Error bounds on the dipole moment μ_z of vinyl acetate

Vinyl acetate, C₄H₆O₂, has the SMILES C=COC(C)=O, whose order numbers its heavy atoms. Its heavy atoms are held planar, with these (x, y, z) in Å and their images under x → −x: C1 (0, 0.03, −2.55), C2 (0, 0.57, −1.34), O3 (0, −0.24, −0.22), C4 (0, 0.36, 1.01), C5 (0, −0.68, 2.10), O6 (0, 1.56, 1.17), H on C1 (0, −1.05, −2.70), H on C1 (0, 0.67, −3.43), H on C5 (0.88, −1.32, 2.01), H on C5 (0, −0.19, 3.07). The other hydrogens lie on the outer bisectors, with C–H = 1.09 Å. π means odd in x. Ĥ is the Coulomb Hamiltonian of 8 π electrons (38 more are frozen) in 7 orbitals: π₁² π₂² π₃² π₄² of Hartree–Fock (RHF) in cc-pVDZ, and the 3 virtual π combinations closest to the STO-3G space. Its rounded integrals define a finite-basis problem, not the continuum one. Energies are in mEh, with totals counted from E(RHF) = −304.703 Eh. The Fock levels are π₁ −662 (41% on O3), π₂ −575 (38% on C5), π₃ −498 (58% on O6), π₄ −361 (50% on C1), π₅ 233 (51% on C4), π₆ 305 (43% on C2) and π₇ 631 (49% on H). Percentages are uncertified weights of orbitals on atoms (all H together) and, below, of vectors in excitations i → a of the RHF determinant (only the largest are listed).

ψ is the lowest of 490 ¹A′ states (in Cs), and A is the dipole moment μ_z, Σqz over all charges q, about the centre of nuclear charge (in D). Operators are projected on these states. Enclose ⟨A⟩ in ψ from the means E, a and standard deviations σ, Δ of Ĥ, A in trial states φ: configuration interaction truncated by excitation rank. A sharp floor under the second level may be used. Bounds are rounded outwards. Widths are taken from the printed bounds; other table entries, intermediate steps and diagnostics use unrounded values.

As an exception, ratios quoted in the text come from the printed numbers. Bounds on sin θ and the margin after ± are rounded up, and the worst-case cos θ down.

The one-electron matrix of A has the rounded eigenvalues −9.9, −9.33, −5.33, −4.55, 1.3, 6.84, 12.49, and the frozen electrons add 7.43. Filling the unrounded ones from either end with 4 pairs gives A₋ = −50.8 ≤ A ≤ A₊ = 39.6. Shell by shell, RHF gives 7.430 (frozen electrons) − 2×2.258 (π₁) − 2×6.071 (π₂) − 2×3.948 (π₃) + 2×8.583 (π₄) ≈ 0.04. The determinant's Δ² = 2×2.41² (π₄ → π₅) + 2×2.27² (π₄ → π₆) + 2×0.960² (π₂ → π₅) + 2×0.482² (π₂ → π₇) + 2×0.447² (π₁ → π₅) + … ≈ 5.03², and its σ² = 237² is 19% π₄² → π₆², 15% π₃² → π₅² and 12% π₂² → π₇². The second ¹A′ level (76% π₄ → π₅), rounded down, is β = 346. A verified Cholesky factorization of Ĥ − β plus a rank-one term proves that only ψ lies below it (this step needs the whole matrix, and is not timed below).

Write ψ = φ cos θ + χ sin θ, with χ ⊥ φ. Any admixture of levels above β adds to the spread of φ's energy, so (Temple, Eckart) tan θ ≤ σ/(β − E), which for CISD is 62.09/(346 + 55.1): at worst, sin θ = 0.1530 and cos θ = 0.9882. If B ⪰ 0 has mean b in φ, Cauchy–Schwarz gives ⟨B⟩ ≥ ⟨ψ|B|φ⟩²/b ≥ (b cos θ − Δ sin θ)²/b for a positive bracket (Weinhold). Here a = 0.02 and Δ = 4.418. For B = A + 50.8 the bracket is 50.82×0.9882 − 4.418×0.1530 = 49.54, so ⟨A⟩ ≥ −50.8 + 49.54²/50.82 ≈ −3. For B = 39.6 − A the bracket is 39.58×0.9882 − 4.418×0.1530 = 38.44, so ⟨A⟩ ≤ 39.6 − 38.44²/39.58 ≈ 2.3. Without Δ, the bound a ± (A₊ − A₋) sin θ = 0.02 ± 13.9 is 5.8 times as wide.

The same steps for each trial state, with the milliseconds taken to find it, give:
φ | dimension | ms | E | σ | a | Δ | sin θ ≤ | lower | upper
RHF | 1 | <0.1 | 0.0 | 237 | 0.04 | 5.03 | 0.565 | −20.8 | 17.2
CISD | 91 | 1 | −55.1 | 62.1 | 0.02 | 4.42 | 0.153 | −2.5 | 2.3
CISDT | 255 | 6 | −55.2 | 61.0 | 0.02 | 4.42 | 0.151 | −2.5 | 2.3
CISDTQ | 420 | 19 | −57.1 | 6.87 | 0.02 | 4.38 | 0.0171 | −0.15 | 0.18
CISDTQ5 | 480 | 28 | −57.1 | 6.39 | 0.02 | 4.38 | 0.0159 | −0.14 | 0.17

Every interval contains the RHF value, 0.043, so the direction of the correlation shift is not decided. The sign of ⟨A⟩ is left open. The width at CISDTQ5 is 12 times 0.0248, the distance from RHF's 0.0429 to the uncertified true 0.0181.

Diagonalization (uncertified) gives E₀ = −57.13 and ⟨A⟩ = 0.018, and locates the slack. For some of the trial states, the table compares the bound on sin θ that an exact E₀ would allow with the true value, and then shows what the error χ is made of and how much it changes ⟨A⟩:
φ | E − E₀ | Eckart's √((E − E₀)/(β − E₀)) | true sin θ | χ | unsigned cosine of χ and (A − a)φ | linear term, sin 2θ ⟨χ, Aφ⟩ | ⟨A⟩ − a
CISD | 2.0 | 0.071 | 0.035 | 81% quadruples | 0.0078 | 0.0024 | 0.0022
CISDT | 1.9 | 0.069 | 0.033 | 91% quadruples | 0.0087 | −0.0026 | −0.0027
CISDTQ | 0.014 | 0.0060 | 0.0021 | 79% 6-fold excitations | 0.0036 | 6.7×10⁻⁵ | 6.5×10⁻⁵
CISDTQ5 | 0.012 | 0.0055 | 0.0019 | 98% 6-fold excitations | 0.0012 | −2.1×10⁻⁵ | −2.1×10⁻⁵

At CISDT, the bound on sin θ is 4.6 times the truth: it allows for an error only 403 above E₀, while the root-mean-square excitation is 1840. For CISDT, (A − a)φ is 95% singles and χ mainly quadruples, and taking the two as parallel overstates the linear term 110-fold.

With CISDTQ5's sin θ ≤ 0.0159, other observables are bounded too:
observable | range | RHF | a | Δ | lower | upper
occupation of π₅, the number of electrons in that orbital | [0, 2] | 0 | 0.055 | 0.297 | 0.045 | 0.065
kinetic energy, ½Σp² over the 8 active electrons (in Eh) | [10.03, 20.01] | 12.087 | 12.140 | 1.31 | 12.098 | 12.184

Varying C1–C2 (moving its two sides rigidly), with new orbitals, CISDTQ5 gives:
C1–C2 | β − E | σ | sin θ ≤ | range | a | Δ | lower | upper
1.20 Å | 420 | 5.59 | 0.0134 | [−50.3, 39] | −0.13 | 4.23 | −0.26 | −0.01
1.33 Å | 403 | 6.39 | 0.0159 | [−50.8, 39.6] | 0.02 | 4.38 | −0.14 | 0.17
1.50 Å | 376 | 7.61 | 0.0203 | [−51.6, 40.4] | 0.17 | 4.53 | −0.04 | 0.38
1.60 Å | 358 | 8.35 | 0.0233 | [−52.1, 40.8] | 0.22 | 4.59 | −0.02 | 0.46